Free energy of a spin-1/2 Heisenberg cluster on the Petersen graph

Quantum spins a, b, c, d, e, f, g, h, i, j of size 1/2 have H = ΣJ S·S′ = a·b + a·f + b·c + b·g + c·d + c·h + d·e + d·i + e·j + f·i + g·j − (a·e + f·h + g·i + h·j). With ħ and Boltzmann's constant 1, bound F = −T ln Z at T = 1.

Bounds are rounded outwards (lower ones down, upper ones up), and the gaps between them come from the printed numbers.

There are 2¹⁰ = 1024 states. With X = S(S + 1) = 3/4, the means mₙ of Hⁿ over them are m₁ = 0, m₂ = ΣJ²XX′/3 = (11×(3/4)² + 4×(3/4)²)/3 = 45/16 and, with no triangles, m₃ = −ΣJ³XX′/6 = −(11×(3/4)² − 4×(3/4)²)/6 = −21/32. Exact integer traces give the next ones as 5265/256, −4755/256, 948477/4096, −3714963/8192.

Adding angular momenta, b·(a + g) ≥ −1, −a·e ≥ −1/4, f·(a + i) ≥ −1, c·(b + h) ≥ −1, d·(c + e + i) ≥ −5/4, j·(e + g) ≥ −1, −h·(f + j) ≥ −1/2 and −g·i ≥ −1/4, so H ≥ −25/4. Likewise b·(a + g) ≤ 1/2, −a·e ≤ 3/4, f·(a + i) ≤ 1/2, c·(b + h) ≤ 1/2, d·(c + e + i) ≤ 3/4, j·(e + g) ≤ 1/2, −h·(f + j) ≤ 1 and −g·i ≤ 3/4, so H ≤ 21/4.

Z/1024 is the mean over the spectrum of φ(x) = exp(−x), whose derivatives alternate in sign. A Gauss, Radau or Lobatto rule replaces the spectrum by a few weighted nodes with the same first K moments. It fixes none, one or both of those two ends as nodes, and the others are the roots of an orthogonal polynomial. By Hermite's remainder it overestimates Z if it has a node at −25/4, and otherwise underestimates it.
K = 2: Radau gives (9/134) φ(−25/4) + (125/134) φ(9/20) ≈ 34.79 + 0.59, so F ≥ −10.498.
   Radau gives (49/54) φ(−15/28) + (5/54) φ(21/4) ≈ 1.550 + 0.0005, so F ≤ −7.370.
K = 3: Lobatto gives 0.03427 φ(−25/4) + 0.9124 φ(−23/320) + 0.05329 φ(21/4) ≈ 17.75 + 0.98 + 0.0003, so F ≥ −9.862.
   Gauss, from the roots of 240x² + 56x − 675, gives 0.4653 φ(−1.798) + 0.5347 φ(1.564) ≈ 2.809 + 0.112, so F ≤ −8.003.
K = 4: Radau, from the roots of 66800x² − 37760x − 163869, gives 0.0089524 φ(−25/4) + 0.5659 φ(−1.309) + 0.42510 φ(1.8742) ≈ 4.6375 + 2.0952 + 0.0652, so F ≥ −8.849.
   Radau, from the roots of 16624x² + 18816x − 38753, gives 0.3461 φ(−2.194) + 0.6385 φ(1.062) + 0.01544 φ(21/4) ≈ 3.105 + 0.221 + 8×10⁻⁵, so F ≤ −8.133.
K = 5: Lobatto, from the roots of 3944176x² + 1000704x − 9443399, gives 0.0053003 φ(−25/4) + 0.45684 φ(−1.6794) + 0.5291 φ(1.426) + 0.008765 φ(21/4) ≈ 2.746 + 2.450 + 0.127 + 5×10⁻⁵, so F ≥ −8.604.
   Gauss, from the roots of 64016x³ + 61080x² − 453865x − 129777, gives 0.14227 φ(−3.0566) + 0.6044 φ(−0.2785) + 0.2533 φ(2.381) ≈ 3.024 + 0.799 + 0.023, so F ≤ −8.278.
K = 6: Radau, from the roots of x³ − 0.2185x² − 6.427x + 0.8493, gives 0.001991 φ(−25/4) + 0.22811 φ(−2.4945) + 0.5740 φ(0.1319) + 0.1959 φ(2.581) ≈ 1.031 + 2.764 + 0.503 + 0.015, so F ≥ −8.394.
   Radau, from the roots of x³ + 2.04776x² − 5.85205x − 4.57665, gives 0.09595 φ(−3.379) + 0.5594 φ(−0.6751) + 0.3415 φ(2.006) + 0.003174 φ(21/4) ≈ 2.815 + 1.099 + 0.046 + 2×10⁻⁵, so F ≤ −8.307.

Twenty traces took 0.6 s. Gaps are relative to −T ln 1024 − F, which is 1.41 at the last row's midpoint, and some odd K are skipped.
K | F ≥ | F ≤ | gap
6 | −8.394 | −8.307 | 6.2%
7 | −8.363 | −8.332 | 2.2%
8 | −8.3435 | −8.3366 | 0.49%
9 | −8.3411 | −8.3391 | 0.14%
10 | −8.33981 | −8.33944 | 0.026%
12 | −8.339597 | −8.339584 | 0.00092%
14 | −8.33958971 | −8.33958943 | 2.0×10⁻⁵%
For the lower bound at K = 6, the bond-by-bond floor −37/4 gives −8.578, and the floor −5.41 from a certified diagonalization gives −8.368.

The susceptibility has χT = tr M²e^(−H/T)/Z, with M = ΣSᶻ. The same rules bound that trace, on the spectrum weighted by M², and it is divided by the opposite bound on Z. The mean of M² over all states is ΣX/3 = 5/2, that of M²H is (2/9)ΣJXX′ = 7/8, and higher powers of H give 199/32, 529/128, 19241/512, 37547/2048. With K = 12:
T | F ≥ | F ≤ | χT ≥ | χT ≤
4 | −28.083 | −28.082 | 2.260 | 2.261
2 | −14.578 | −14.577 | 1.996 | 1.997
1 | −8.340 | −8.339 | 1.477 | 1.478
1/2 | −6.042 | −6.035 | 0.71 | 0.74
1/4 | −5.70 | −5.47 | 0.10 | 0.99